Building the Kantorovich potential of six electrons on 11 sites of a triangular lattice

A finite lattice model has six electrons, at most one per site. Along two unit vectors at 60°, the sites are A (4,0), B (0,1), C (1,1), D (2,1), E (3,1), F (2,2), G (3,2), H (2,3), J (3,3), K (3,4), L (3,5):

         A
  B C D E
       F G
        H J
           K
            L

The gate-screened pair energy 120(1/r − 1/√(r² + 4)) is rounded to w = 66, 24, 18, 9, 7, 5, 4, 3, 3, 2, 2, 1, 1 at squared distances r² = 1, 3, 4, 7, 9, 12, 13, 16, 19, 21, 27, 28, 37. The mean occupations are ρ = A 0.5, B 0.8, C 0.3, D 0.6, E 0.3, F 0.9, G 0.4, H 0.4, J 0.7, K 0.3, L 0.8. A plan is a mixture of configurations (lists of occupied sites) with these means, and V is the least mean repulsion of any plan. No quantum state with these occupations has less.

The pair energies are
  B  C  D  E  F  G  H  J  K  L
A 4  9 24 66 18 24  9  9  4  2
B   66 18  7  9  4  5  3  2  1
C      66 18 24  9  9  5  3  1
D         66 66 24 18  9  4  2
E            66 66 24 18  7  3
F               66 66 24  9  4
G                  66 66 18  7
H                     66 24  9
J                        66 18
K                           66

Given any potential u on the sites, call a configuration's repulsion minus its sum of u its net energy. If c is the lowest of the 462 net energies, averaging gives V ≥ c + Σ u_i ρ_i. Start from the Hartree potential Σ_{j≠i} w_ij ρ_j, rounded: u = A 79, B 50, C 136, D 151, E 196, F 158, G 195, H 176, J 128, K 133, L 47. The lowest is CDEGHK, with c = 422 − 136 − 151 − 196 − 195 − 176 − 133 = −565, so V ≥ −565 + 727.4 = 162.4.

If every lowest configuration has at most k electrons in a set S, but ρ(S) > k, raising u on S by δ gains δ(ρ(S) − k), until a fuller configuration ties. Each step scans many sets for an S with a large gain. It lists the configurations that are lowest, then one that ties with them soonest and its present net energy. A site written twice counts double, and is raised by 2δ.
1. S = BCDFGJL has ρ = 4.5 but gets 3 from CDEGHK. CDEGJL has 5 there, at 378 − 136 − 151 − 196 − 195 − 128 − 47 = −475, so δ = 90/2 = 45. Now u = (79, 95, 181, 196, 196, 203, 240, 176, 173, 133, 92), c = −700, V ≥ 229.9.
2. S = ABDEFHJKL has ρ = 5.3 but gets 4 from CDEGHK, CDEGJL. BDEGHK has 5 there, at 353 − 95 − 196 − 196 − 240 − 176 − 133 = −683, so δ = 17. Now u = (96, 112, 181, 213, 213, 220, 240, 193, 190, 150, 109), c = −768, V ≥ 252.
3. S = ADEFKL has ρ = 3.4 but gets 3 from BDEGHK, CDEGHK, CDEGJL. CDEGKL has 4 there, at 360 − 181 − 213 − 213 − 240 − 150 − 109 = −746, so δ = 22. Now u = (118, 112, 181, 235, 235, 242, 240, 193, 190, 172, 131), c = −834, V ≥ 260.8.
4. S = AFHL has ρ = 2.6 but gets at most 2 from BDEGHK, CDEGHK, CDEGJL, CDEGKL, CEFGKL. CEFHKL has 3 there, at 333 − 181 − 235 − 242 − 193 − 172 − 131 = −821, so δ = 13. Now u = (131, 112, 181, 235, 235, 255, 240, 206, 190, 172, 144), c = −860, V ≥ 268.6.
5. S = ABEFGHJKL has ρ = 5.1 but gets 5 from CEFGKL, CEFHKL. BEFGKL has 6 there, at 335 − 112 − 235 − 255 − 240 − 172 − 144 = −823, so δ = 37. Now u = (168, 149, 181, 235, 272, 292, 277, 243, 227, 209, 181), c = −1045, V ≥ 272.3.
6. S = ABGHJ has ρ = 2.8 but gets at most 2 from BEFGKL, CEFGKL, CEFHKL. ABDFJL has 3 there, at 211 − 168 − 149 − 235 − 292 − 227 − 181 = −1041, so δ = 4. Now u = (172, 153, 181, 235, 272, 292, 281, 247, 231, 209, 181), c = −1053, V ≥ 275.5.
7. S = BC has ρ = 1.1 but gets 1 from ABDFJL, BEFGKL, BEFHJL. BCEFJL has 2 there, at 267 − 153 − 181 − 272 − 292 − 231 − 181 = −1043, so δ = 10. Now u = (172, 163, 191, 235, 272, 292, 281, 247, 231, 209, 181), c = −1063, V ≥ 276.5.
8. S = CDFH has ρ = 2.2 but gets at most 2 from ABDFJL, BCEFJL, BEFGKL, BEFHJL. CEFHJL has 3 there, at 355 − 191 − 272 − 292 − 247 − 231 − 181 = −1059, so δ = 4. Now u = (172, 163, 195, 239, 272, 296, 281, 251, 231, 209, 181), c = −1071, V ≥ 277.3.
9. S = ABCDEFGHJK has ρ = 5.2 but gets 5 from ABDFJL, BCEFJL, BEFHJL, CEFHJL, CEFHKL. ABDGHK has 6 there, at 248 − 172 − 163 − 239 − 281 − 251 − 209 = −1067, so δ = 4. Now u = (176, 167, 199, 243, 276, 300, 285, 255, 235, 213, 181), c = −1091, V ≥ 278.1.
10. S = FG has ρ = 1.3 but gets 1 from ABDFJL, ABDGHK, BCEFJL, BEFHJL, CEFHJL, CEFHKL. ABDFGK has 2 there, at 294 − 176 − 167 − 243 − 300 − 285 − 213 = −1090, so δ = 1. Now u = (176, 167, 199, 243, 276, 301, 286, 255, 235, 213, 181), c = −1092, V ≥ 278.4.
11. S = ABBCCDFFGHHJKL has ρ = 8.1 but gets 8 from ABDFGK, ABDFJL, ABDGHK, ACFGJL, ACFGKL, BCEFJL, BDFGJL, BEFHJL, CEFHJL, CEFHKL. ABDFHK has 9 there, at 280 − 176 − 167 − 243 − 301 − 255 − 213 = −1075, so δ = 17. Now u = (193, 201, 233, 260, 276, 335, 303, 289, 252, 230, 198), c = −1228, V ≥ 280.1.

The lowest configurations can now be mixed into ρ, and such a plan attains the bound:
probability | configuration | repulsion | sum of u
0.2 | ABDFJL | 211 | 1439
0.2 | BDFGJL | 321 | 1549
0.1 | ABDFHK | 280 | 1508
0.1 | ABDGHK | 248 | 1476
0.1 | ACFGJL | 286 | 1514
0.1 | BCEFJL | 267 | 1495
0.1 | BEFHJL | 323 | 1551
0.1 | CEFHKL | 333 | 1561
Hence V = 0.2·211 + 0.2·321 + 0.1·280 + 0.1·248 + 0.1·286 + 0.1·267 + 0.1·323 + 0.1·333 = 280.1, which is 83.44 below the mean field, Σ_{i<j} w_ij ρ_i ρ_j = 363.54. Relative to that 83.44, the gap was 141% initially, 23% after step 3, 5.5% after step 6, 2.4% after step 9 and 2.0% after step 10.

Since c doesn't depend on ρ, the same u is a tangent bound for every other density:
charge moved | tangent bound | exact | an optimal plan
0.1 from J to B | 280.1 − 0.1·51 = 275 | 275.1 | 0.2 ABDFJL + 0.2 BCEFJL + 0.2 BDFGJL + 0.1 ABDFHK + 0.1 ABDGHK + 0.1 ACFGHL + 0.1 BEFHKL
0.1 from L to A | 280.1 − 0.1·5 = 279.6 | 279.6 | 0.2 ABDFJL + 0.1 ABDFGK + 0.1 ABDFHK + 0.1 ABDGHK + 0.1 ACFGJL + 0.1 BCEFJL + 0.1 BDFGJL + 0.1 BEFHJL + 0.1 CEFHJL
0.4 from B to A | 280.1 − 0.4·8 = 276.9 | 295.7 | 0.2 ADFHJL + 0.1 ABDFGK + 0.1 ABDFJL + 0.1 ABDGHK + 0.1 ABEFJL + 0.1 ACEFJL + 0.1 ACFGJL + 0.1 ADFGKL + 0.1 CEFHJL
0.4 from B to D | 280.1 + 0.4·59 = 303.7 | 333.9 | 0.3 ADFHJL + 0.3 BDEFJL + 0.1 ABDFGK + 0.1 ACDGHK + 0.1 CDFGJL + 0.1 CDFGKL